Is there a gap in a four-state chain with the moves 01 ↔ 10, 03 ↔ 30, 11 ↔ 20 and 13 ↔ 22 ↔ 31?

Each site of an infinite chain has the states |0⟩, |1⟩, |2⟩, |3⟩, and H = Σhᵢ, where hᵢ acts on 2 consecutive sites as P₁ + P₂ + P₃ + P₄ + (1/2)P₅, with orthogonal projectors on
P₁: 2|01⟩ − 3|10⟩
P₂: |03⟩ − 3|30⟩
P₃: 2|11⟩ − |20⟩
P₄: |13⟩ + |22⟩ − |31⟩
P₅: the span of |02⟩, |21⟩, |23⟩
Bound Δ, the infimum of the positive spectrum over all finite defects and domain walls between zero-energy states.

Lower bounds on the levels εₘ are rounded down.

The moves conserve the count N(1) + 2N(2) + 3N(3). Up to period 3, the repeating patterns on which no term acts are 0 and 3.

On 3 sites, h₁+h₂ splits the strings on which it acts into connected classes. Those with the lowest nonzero levels are:
011 020 101 110 200: [[144,−52,−60,0,0], [−52,91,0,0,0], [−60,0,130,−60,0], [0,0,−60,194,−52], [0,0,0,−52,26]]/130, characteristic polynomial 8450x⁵ − 38025x⁴ + 58195x³ − 35215x² + 7495x − 324, eigenvalues 0.0572, 0.323, 0.743, 1.45, …
032 302: [[1,−3], [−3,14]]/10, characteristic polynomial 20x² − 30x + 1, eigenvalues (15 − √205)/20, (15 + √205)/20
111 120 201 210: [[208,−52,−52,0], [−52,26,0,0], [−52,0,66,−60], [0,0,−60,155]]/130, characteristic polynomial 650x⁴ − 2275x³ + 2244x² − 491x + 16, eigenvalues 0.0394, 0.248, 1.36, 1.85
113 122 131 203 221 230 311 320: [[34,10,−10,−12,0,0,0,0], [10,10,−10,0,0,0,0,0], [−10,−10,20,0,10,0,−10,0], [−12,0,0,9,0,−9,0,0], [0,0,10,0,25,0,−10,0], [0,0,0,−9,0,42,0,0], [0,0,−10,0,−10,0,34,−12], [0,0,0,0,0,0,−12,6]]/30, eigenvalues 0, 0.0226, 0.104, 0.488, 0.748, …
132 213 222 231 312: [[2,0,2,0,−2], [0,5,2,−2,0], [2,2,4,−2,−2], [0,−2,−2,5,0], [−2,0,−2,0,2]]/6, characteristic polynomial x(2x − 1)(18x³ − 45x² + 28x − 2), eigenvalues 0, 0.0818, 1/2, 0.886, 1.53

Lower bounds. Let εₘ be the least nonzero level of m consecutive terms with open ends. Terms more than 1 apart commute, so their products are ≥ 0, and ‖h‖ ≤ 1. Squaring the block and adding its translates, as Knabe did, then gives Δ ≥ (mεₘ − 1)/(m − 1), which no length below makes positive. A semidefinite program also looks for a γ for which H² − γH splits into positive m-term pieces and positive distant products, so Δ ≥ γ.
m | largest matrix | εₘ ≥ | in the class of | unknowns in the program | γ | seconds
2 | 9 | 0.0226 | 113 | 7 | fails (≈ −0.82) | 0.03
3 | 29 | 0.00344 | 0332 | 133 | fails (≈ −0.056) | 0.1
4 | 113 | 0.000376 | 03332 | – | not run | 0.06

Upper bounds. H maps a finite defect in such patterns only to other shapes and positions of it, and any positive level among these is at least Δ (z is the Bloch phase per step, tried at ±1). A search of hundreds of defects for low levels gave these examples:
- …000 3 000… only hops, in steps of 1. On it 10H = 10 − 3z − 3z⁻¹. At z = 1 this is 2/5.
- …000 1 000… only hops, in steps of 1. On it 13H = 13 − 6z − 6z⁻¹. At z = 1 this is 1/13.
- …333 1 333… and …333 22 333… form a closed class, which travels in steps of 1. On it 6H = [[4−2z−2z⁻¹,−2+2z⁻¹], [−2+2z,5]]. Its rank is 1 at z = 1, with null vector (1, 0), but 2 at z = −1. So a band rises continuously from zero, as about 0.20 times the squared change in wave number.

Hence Δ = 0, and no block of any length could give a positive bound.